Seven quantum particles joined as a network of 11 bonds: bounds from springs

Seven distinguishable particles of mass 1 move in the two-dimensional continuum at zero total momentum. They are bonded along 12, 13, 17, 24, 26, 34, 36, 45, 46, 47, 56, and H = Σpᵢ²/2mᵢ + Σ_bonds v(r), with ħ = 1. Bound the ground-state energy E for v = ln r and v = r⁶.

Bounds are rounded outwards (lower ones down, upper ones up), and the constants in their formulas in the safe direction. Percentages come from the printed numbers.

If the kinetic energy is at least Σap², with each p conjugate to its bond, then E is at least the sum of the lowest levels e(a) of ap² + v. The naive split divides each particle's 1/2m equally among its bonds. Any springs kr²/2 on the bonds give a split that wastes nothing: if their ground state has ⟨r²⟩ = D on a bond, then a = kD²/2 and p = Σₗ⟨rₗ·r⟩pₗ/⟨r²⟩ (optimized Hall–Post). In the tables D, a and e are rounded down in turn, and sums count each bond of a row. For k = 1 the normal modes' z = ω² solve (z − 3)(z⁵ − 19z⁴ + 136z³ − 454z² + 701z − 399) = 0, and are 1.45, 2.23, 3, 3.65, 5.34, 6.34, so Σω = ΣD ≈ 11.17.
bonds | naive a | D | a
12, 13 | 1/6 + 1/6 = 1/3 | 1.05427 | 0.55574
17 | 1/6 + 1/4 = 5/12 | 1.12231 | 0.62978
24, 34 | 1/6 + 1/10 = 4/15 | 0.95035 | 0.45158
26, 36 | 1/6 + 1/8 = 7/24 | 0.98790 | 0.48797
45 | 1/10 + 1/4 = 7/20 | 1.04574 | 0.54678
46 | 1/10 + 1/8 = 9/40 | 0.86866 | 0.37728
47 | 1/10 + 1/4 = 7/20 | 1.08028 | 0.58350
56 | 1/4 + 1/8 = 3/8 | 1.06471 | 0.56680

For v = ln r, scaling gives e(a) ≥ 0.526508 + (ln a)/2. The best springs obey k ∝ 1/D, solved by iteration (0.06 s) and rounded.
bond | naive e | e at k = 1 | tuned k | D | a | e
12 (×2) | −0.0228 | 0.2327 | 0.77 | 1.18963 | 0.54485 | 0.2228
17 | 0.0887 | 0.2953 | 0.69 | 1.32554 | 0.60618 | 0.2762
24 (×2) | −0.1344 | 0.1290 | 0.9 | 1.02094 | 0.46904 | 0.1479
26 (×2) | −0.0896 | 0.1677 | 0.86 | 1.06327 | 0.48613 | 0.1658
45 | 0.0015 | 0.2246 | 0.79 | 1.16461 | 0.53574 | 0.2144
46 | −0.2194 | 0.0391 | 1 | 0.91654 | 0.42002 | 0.0927
47 | 0.0015 | 0.2571 | 0.73 | 1.25017 | 0.57046 | 0.2458
56 | 0.0360 | 0.2426 | 0.77 | 1.18936 | 0.54461 | 0.2226
Summing over bonds gives E ≥ −0.5853 (naive), 2.1175 (k = 1) and 2.1247 (tuned k). Parabolas α + 1.19 kr²/2 that touch v lie above it, so envelope theory gives Σα + Σω ≤ −5.3477 + 10.0783 × √1.19, and E ≤ 5.6465. A Gaussian with variances sD has ⟨H⟩ ≤ 2.5196/s + 5.5 ln s + 1.2653, so E ≤ 2.4718 at s = 0.458. Write it as exp(−ρ²/4s). Any function of this hyperradius ρ sees at most −0.83987∇² + 11 ln ρ − 11.930 in 12 dimensions, the operator that reproduces those terms, so E ≤ 2.3977.
Thus 2.1247 ≤ E ≤ 2.3977. Relative to ⟨T⟩ = 5.5, the three splits fall short by 54%, 5.1% and 5.0%, and the envelope misses by 59%. Tuning the springs closes 3% of the gap left at k = 1.

For v = r⁶, scaling gives e(a) ≥ 2.60938 a^(3/4). The best springs obey k ∝ D², solved by iteration (0.07 s) and rounded.
bond | naive e | e at k = 1 | tuned k | D | a | e
12 (×2) | 1.144 | 1.6795 | 0.93 | 1.10080 | 0.56346 | 1.6970
17 | 1.353 | 1.8447 | 1 | 1.13702 | 0.64640 | 1.8811
24 (×2) | 0.968 | 1.4374 | 0.82 | 1.03051 | 0.43539 | 1.3986
26 (×2) | 1.035 | 1.5234 | 0.88 | 1.06247 | 0.49669 | 1.5438
45 | 1.187 | 1.6591 | 0.93 | 1.09622 | 0.55878 | 1.6864
46 | 0.852 | 1.2561 | 0.71 | 0.95839 | 0.32607 | 1.1259
47 | 1.187 | 1.7420 | 0.96 | 1.11265 | 0.59423 | 1.7660
56 | 1.250 | 1.7045 | 0.96 | 1.10906 | 0.59040 | 1.7575
Summing over bonds gives E ≥ 12.123 (naive), 17.4870 (k = 1) and 17.4957 (tuned k). Parabolas α + 2.78 kr²/2 that touch v lie below it, so envelope theory gives Σα + Σω ≥ −5.871 + 10.577 × √2.78, and E ≥ 11.764. A Gaussian with variances sD has ⟨H⟩ ≤ 2.6444/s + 655.91 s³, so E ≤ 18.416 at s = 0.191. Functions of its hyperradius see at most −0.88147∇² + 0.24402 ρ⁶ in 12 dimensions, so E ≤ 18.105.
Thus 17.4957 ≤ E ≤ 18.105. Relative to the best upper bound, the three splits fall short by 33%, 3.4% and 3.4%, and the envelope misses by 35%. Tuning the springs closes 1% of the gap left at k = 1.